Is there a complete gap above band 2 of a hexagonal lattice with space group P6₃?

An atom in the infinite continuum has H = −∇² + V with

V = 1.5 [sin x − sin y − sin(x − y)] sin z + [sin x − sin y − sin(x − y)] cos z − [sin(2x − y) − sin(x − 2y) − sin(x + y)] sin z.

The coordinates are the phases bᵢ·r of the cell's reciprocal basis, so ∇² = ∂x² + ∂x∂y + ∂y² + 0.5∂z², with energies in units of ħ²b₁²/2m. Reciprocal vectors G = (h, j, l) have integer entries, and |G|² = h² + hj + j² + 0.5l². Bound Δ = min E₃(k) − max E₂(k), over the whole Brillouin zone of the primitive cell.

Bounds are rounded outwards (lower ones down, upper ones up), and squared distances are rounded up. Percentages and bounds on Δ come from the printed numbers, unless marked “before rounding” or “by slope”.

Term by term V ≥ −(1.5×3 + 1×3 + 1×3) = −10.5, and subdividing the cell proves V ≥ v = −4.69. Treated as separate oscillators (uncertified), the wells give Δ ≈ 2.2.

well at (in units of π) | per primitive cell | V | curvatures κ | quanta √(2κ) | lowest level
(4/3, 2/3, 0.31) | 2 | −4.68 | 2.34, 2.34, 2.34 | 2.16, 2.16, 2.16 | −1.44

Symmetry and time reversal leave 1/12 of the zone, a polyhedron with corners Γ = (0, 0, 0), A = (0, 0, 1/2), K′ = (2/3, −1/3, 0), K = (1/3, 1/3, 0), H′ = (2/3, −1/3, 1/2) and H = (1/3, 1/3, 1/2), where |k|² ≤ 11/24. Plane waves up to a cutoff give upper bounds. On the rest H(k) ≥ d(G) = (|G| − |k|max)² − 4.69. If every d exceeds −0.3, subtracting Σ V|G⟩⟨G|V/(d + 0.3) over them (Schur) gives a lower matrix, whose levels below −0.3 are lower bounds at every k. Where a coarse search puts the edges, the two matrices give:

G² up to | waves | least d | E₂ at Γ | E₃ at K′
2 | 23 | (√3 − 0.677)² − 4.69 ≈ −3.6 | ≤ −1.12, no lower bound | ≤ 0.13, no lower bound
4.5 | 73 | (√5 − 0.677)² − 4.69 ≈ −2.3 | ≤ −1.67, no lower bound | ≤ −0.35, no lower bound
7.5 | 157 | (√8 − 0.677)² − 4.69 ≈ −0.1 | [−2.83, −1.77] | [−2.06, −0.44]
11.5 | 273 | (√12 − 0.677)² − 4.69 ≈ 3.1 | [−1.7992, −1.7899] | [−0.507, −0.481]
16 | 443 | (√16.5 − 0.677)² − 4.69 ≈ 6.8 | [−1.79285, −1.79243] | [−0.4923, −0.4905]

With 443 waves, the symmetry points and corners show that Δ ≤ −0.49 + 1.8 = 1.31:

k | levels for V = 0 | lower bands, roughly | E₂ | E₃
Γ | 0, 1/2 (×2) | −1.8 | [−1.80, −1.79] | [−0.39, −0.38]
A | 1/8 (×2), 9/8 (×14) | −1.8 | [−1.81, −1.80] | [−0.40, −0.39]
M = (1/2, 0, 0) | 1/4 (×2), 3/4 (×6) | −1.8 | [−1.80, −1.79] | [−0.48, −0.47]
K′ | 1/3 (×3) | −1.8 | [−1.81, −1.80] | [−0.50, −0.49]
L = (1/2, 0, 1/2) | 3/8 (×4) | −1.8 | [−1.81, −1.80] | [−0.45, −0.44]
H′ | 11/24 (×6) | −1.8 | [−1.81, −1.80] | [−0.44, −0.43]

In between, use that H(k) − |k|² is affine in k. Cut the domain into eight cells and freeze the two lowest states of each centre. Their top Ritz value is at least E₂ and convex in k, so the corners prove E₂ ≤ −1.64:

corners (worst 6 cells) | top Ritz value there
Γ, A, H′, H | −1.65, −1.73, −1.64, −1.64
Γ, K′, K, (1/6, 1/6, 1/4) | −1.68, −1.65, −1.69, −1.76
(1/6, 1/6, 1/4), K′, (1/3, −1/6, 1/4), H | −1.76, −1.66, −1.76, −1.66
(1/3, −1/6, 1/4), (1/2, 0, 1/4), H′, H | −1.74, −1.78, −1.72, −1.68
(1/6, 1/6, 1/4), K′, K, (1/2, 0, 1/4) | −1.74, −1.68, −1.72, −1.78
Γ, K′, (1/3, −1/6, 1/4), (1/6, 1/6, 1/4) | −1.71, −1.68, −1.78, −1.74

For E₃, cut the domain afresh, and in each cell add to the lower matrix a large multiple of the projector on the centre's two lowest states. That has rank two, so the least eigenvalue μ is still at most E₃. For any point c, μ − |k − c|² is concave in k, so its least value at the corners bounds the whole cell. With rounded entries this gives E₃ ≥ −0.66:

corners (worst 6 cells) | μ there | c | squared distance to c | least difference
(1/3, −1/6, 1/4), K′, H′, H | −0.47, −0.52, −0.47, −0.56 | (0.49, 0.03, 0.27) | 0.10, 0.14, 0.13, 0.10 | −0.66
(1/6, 1/6, 1/4), K′, (1/3, −1/6, 1/4), H | −0.46, −0.56, −0.46, −0.52 | (0.51, −0.03, 0.23) | 0.09, 0.10, 0.08, 0.14 | −0.66
Γ, K′, K, (1/6, 1/6, 1/4) | −0.48, −0.58, −0.55, −0.45 | (0.43, −0.03, 0) | 0.18, 0.08, 0.11, 0.09 | −0.66
Γ, A, (1/3, −1/6, 1/4), H | −0.44, −0.42, −0.47, −0.57 | (0.21, 0.21, 0.32) | 0.19, 0.15, 0.12, 0.07 | −0.64
(1/3, −1/6, 1/4), A, H′, H | −0.45, −0.47, −0.51, −0.54 | (0.37, 0.03, 0.5) | 0.08, 0.15, 0.12, 0.09 | −0.63
(1/6, 1/6, 1/4), K′, K, (1/2, 0, 1/4) | −0.48, −0.56, −0.53, −0.48 | (0.52, −0.03, 0) | 0.13, 0.07, 0.10, 0.04 | −0.63

Conversely, E₂ ≥ −1.79285 at Γ and E₃ ≤ −0.4905 at K′, so Δ ≤ 1.30235. The slack is the distance to that, as a share of its size. Now bisect the worst cell repeatedly, each half keeping its parent's bound if that is better. Here the corner values and distances aren't rounded. For comparison, the last column uses only that √(E + 4.69) has slope at most 1 in k, with at least as many cells.

cells | max E₂ ≤ | min E₃ ≥ | Δ ≥ | slack | time | Δ ≥, by slope
3 + 3 | −1.61 | −0.68 | 0.93 | 29% | 2.3 s | −1.83
8 + 8 | −1.64 | −0.66 | 0.98 | 25% | 6.7 s | −1.58
40 + 40 | −1.751 | −0.520 | 1.231 | 5.5% | 30 s | −0.27
200 + 200 | −1.777 | −0.493 | 1.284 | 1.4% | 160 s | 0.26
800 + 200 | −1.7897 | −0.4926 | 1.2971 | 0.40% | 230 s | 0.64

So 1.2971 ≤ Δ ≤ 1.30235, and the gap is complete. Before rounding, the cutoff's uncertainty in the two levels behind the upper bound makes up 41% of this interval. The cells that could still hold the edges are too spread out to locate them. The oscillator estimate is about 1.7 times the gap.

The same proof at other depths gives:

V scaled by | max E₂ | min E₃ | Δ
0.25 | [0.21, 0.23] | [0.29, 0.30] | [0.06, 0.09]
0.5 | [−0.36, −0.35] | [0.16, 0.17] | [0.51, 0.53]
0.75 | [−1.05, −1.03] | [−0.10, −0.08] | [0.93, 0.97]
1 | [−1.79285, −1.7897] | [−0.4926, −0.4905] | [1.2971, 1.30235]